Nucleation of superconductivity at a surface in a reversing magnetic field

The linearized Ginzburg–Landau operator H = −∂²/∂x² + (−i∂/∂y − A(x))² acts in the continuum half-plane, with ∂ψ/∂x = 0 at x = 0. The field B = A′ is −0.5 for 0 < x < 1.5 and 1 for x > 1.5, and A(0) = 0. Enclose E, the bottom of the spectrum.

Bounds are rounded outwards (lower ones down, upper ones up), and the least values of G and the parabolas' minima are rounded down. Gaps come from the printed numbers.

Here A = −½x and x − 2.25 in turn. For ψ = e^(iky)f(x), the potential for f is (A − k)², with lowest level E(k).

From above, take f = 63 − 4x − 4x² on 0 < x < 3.5, and 0 elsewhere.
x | ∫f² | ∫f′² | ∫Af² | ∫A²f²
0 to 1.5 | 49023/10 | 168 | −134379/80 | 892053/1120
1.5 to 3.5 | 27136/15 | 3584/3 | −5504/15 | 39008/105
The best k is ⟨A⟩ ≈ −0.30496, with energy 0.20304 + 0.17403 − 0.09300, so E ≤ 0.285.

At k = −0.3, for any continuous F, expanding ∫(f′ + Ff)² ≥ 0 bounds E(k) by the least of G = F′ − F² + (A + 0.3)².
x | F | G | least
0 to 0.25 | 0.2x | 0.29 − 0.3x + 0.21x² | 0.228
0.25 to 0.5 | 0.2x | 0.29 − 0.3x + 0.21x² | 0.192
0.5 to 0.75 | −0.02 + 0.24x | 0.3296 − 0.2904x + 0.1924x² | 0.220
0.75 to 1 | −0.02 + 0.24x | 0.3296 − 0.2904x + 0.1924x² | 0.220
1 to 1.25 | 0.02 + 0.2x | 0.2896 − 0.308x + 0.21x² | 0.191
1.25 to 1.5 | 0.07 + 0.16x | 0.2451 − 0.3224x + 0.2244x² | 0.192
1.5 to 1.75 | −0.17 + 0.32x | 4.0936 − 3.7912x + 0.8976x² | 0.207
1.75 to 2 | −0.38 + 0.44x | 4.0981 − 3.5656x + 0.8064x² | 0.192
2 to 2.25 | −0.54 + 0.52x | 4.0309 − 3.3384x + 0.7296x² | 0.213
2.25 to 2.5 | −0.54 + 0.52x | 4.0309 − 3.3384x + 0.7296x² | 0.212
above 2.5 | −1.49 + 0.9x | 2.4824 − 1.218x + 0.19x² | 0.530
The boundary term has the right sign, as F(0) = 0 ≥ 0, so E(−0.3) ≥ 0.191, against an uncertified estimate of 0.252.

Outside −3.25 ≤ k ≤ 2.5, |A − k| ≥ 2.5 for 0 ≤ x ≤ 1.5. Any zero of A − k then has 2.5 magnetic lengths of uniform field on each side. Cut out with Neumann ends, that oscillator starts above 0.98|B|, and the potential is higher everywhere else, so E(k) ≥ 0.98. In between, E(k) − k² is a minimum of functions linear in k, so it's concave and lies above its chords. Fine step potentials bound E(k) at each node:
k | E(k) ≥ | parabola below E back to the last node (rounded) | its minimum
−3.25 | 8.479 | – | –
−0.6 | 0.333 | k² + 0.7760k + 0.4386 | 0.333 at −0.6
−0.3 | 0.251 | k² + 0.6267k + 0.3490 | 0.250 at −0.31
0 | 0.330 | k² + 0.5633k + 0.3300 | 0.250 at −0.28
1.1 | 0.985 | k² − 0.5045k + 0.3300 | 0.266 at 0.25
2.5 | 0.999 | k² − 3.5900k + 3.7240 | 0.501 at 1.80
The weakest stretch, −0.3 to 0, gives E ≥ 0.250.

Finite elements at k = −0.301 give E ≤ 0.251572. Adding nodes where the bound is weakest, with each E(k) bounded to five places:
nodes | weakest k | lower | gap/max abs(B) | seconds
2 | 0.28 | −4.0 | 4.3 | 0.5
4 | −0.37 | 0.192 | 0.060 | 0.9
7 | −0.31 | 0.25135 | 2.2e-4 | 1
8 | −0.30 | 0.251534 | 3.8e-5 | 2
With 8 nodes, the parabolas stay above the unrounded upper bound outside [−0.36, −0.24], so any minimizing k lies there.

At k = −0.301, ⟨x⟩ ≈ 1.05, ⟨(A − k)²⟩ ≈ 0.0909 and E″ ≈ 1.8, and the regions hold 0.7390 and 0.2610 of the state (uncertified). The band dips at least 0.748 below the bulk Landau level 1.